A two-dimensional donor in a disc with a magnetic field and a Robin wall: Temple and Lehmann bounds

In effective atomic units, H = ½(−i∇ + A)² − 1/r acts in the 2D continuum region r < 1.5, with ∂ψ/∂r = −0.25ψ at r = 1.5. The vector potential A_φ = 2r describes a uniform field B = 4. States go as e^(imφ). Enclose E, the lowest level with m = −1. Levels are counted within that sector.

Bounds, including intermediate ones, are rounded outwards (lower ones down, upper ones up). Gaps and percentages come from the printed numbers.

If E < ρ ≤ E₂, the second level, then (H − E)(H − ρ) ≥ 0. That gives Temple's E ≥ ⟨H⟩ − variance/(ρ − ⟨H⟩) whenever ⟨H⟩ < ρ. Here ½(m/r + A_φ)² = 0.5/r² − 2 + 2r². A polynomial with one node whose local energy Hψ/ψ is proved to exceed 4.72 shows that E₂ does too. Rounding down, take ρ = 4.7.

Put r = 1.5x and write the radial function as r f(x). On 0 < x < 1,
  Hf = [−4x f″ − 12f′ − (12 + 36x − 81x³)f]/(18x).
The measure is x³ dx, and f needs f′(1) = −(11/8)f(1). The first three basis functions are
  f₁ = 19 − 11x,  Hf₁ = −(16/3)/x − 92/3 + 22x + (171/2)x² − (99/2)x³
  f₂ = 27x − 19x²,  Hf₂ = −18/x + 142/9 − (124/3)x + 38x² + (243/2)x³ − (171/2)x⁴
  f₃ = 35x² − 27x³,  Hf₃ = −560/9 + (200/3)x − 52x² + 54x³ + (315/2)x⁴ − (243/2)x⁵
i, j | ⟨fᵢ, fⱼ⟩ | ⟨fᵢ, Hfⱼ⟩ | ⟨Hfᵢ, Hfⱼ⟩
1, 1 | 1609/60 | 80911/5040 | 1793317/30240
1, 2 | 2393/105 | 9689/504 | 461603/5670
2, 2 | 1123/56 | 365321/15120 | 8027863/71280
1, 3 | 3305/168 | 103451/5040 | 48390557/498960
2, 3 | 71/4 | 1094671/41580 | 61896587/463320
3, 3 | 641/40 | 350621/11880 | 1086775693/6486480

Alone, f₁ has ⟨H⟩ = 80911/135156 ≈ 0.5986 and variance 1.853. Subtracting 1.853/4.101 ≈ 0.4518 gives E ≥ 0.146.
The 2×2 secular equation ε² − 5.09728ε + 0.997167 ≈ 0 has roots 0.20378 and 4.8936 (rounded up), so E ≤ 0.20378. Lehmann's vector, which maximizes the Temple bound, is near
  f = 3f₁ − 2f₂ = 57 − 87x + 38x²,
  Hf = 20/x − 1112/9 + (446/3)x + (361/2)x² − (783/2)x³ + 171x⁴,
with ⟨H⟩ = 157841/726948 ≈ 0.2171 and variance 0.1044. Subtracting 0.1044/4.483 ≈ 0.0233 gives E ≥ 0.1938.
The 3×3 secular equation ε³ − 19.74093ε² + 74.72419ε − 14.40087 ≈ 0 has roots 0.20356, 4.8008 and 14.737 (rounded up), so E ≤ 0.20356. Lehmann's vector is near
  f = 4f₁ − f₂ − f₃ = 76 − 71x − 16x² + 27x³,
  Hf = −(10/3)/x − 686/9 + (188/3)x + 356x² − (747/2)x³ − 72x⁴ + (243/2)x⁵,
with ⟨H⟩ ≈ 0.28077 and variance 0.3502. Subtracting 0.3502/4.419 ≈ 0.07925 gives E ≥ 0.2015.

More polynomials close the gap, which is given relative to Δ = E₂ − E ≈ 4.52:
functions | Ritz upper | Temple with Ritz's vector | Lehmann lower | gap/Δ | seconds
1 | 0.60 | 0.14 | 0.14 | 0.10 | 0.002
2 | 0.2038 | 0.1894 | 0.1941 | 0.0021 | 0.002
3 | 0.2036 | 0.1910 | 0.2015 | 4.6e-4 | 0.003
4 | 0.20211 | 0.20142 | 0.20187 | 5.3e-5 | 0.004
6 | 0.2020537 | 0.2020497 | 0.2020508 | 6.4e-7 | 0.007
8 | 0.202053573 | 0.202053543 | 0.202053553 | 4.4e-9 | 0.01

At ρ = 4.7, raising the lower bound from 0.2015 to 0.202053553 closes 26% of the 3-function gap.

Local-energy bounds on the lowest level at five values of m:
m | lower | upper
1 | 4.2020 | 4.2021
0 | −1.4879 | −1.4878
−1 | 0.2020 | 0.2021
−2 | 0.2333 | 0.2334
−3 | 0.4603 | 0.4604
So E lies above the lowest level of m = 0, and below every level of m = 1, −2 and −3.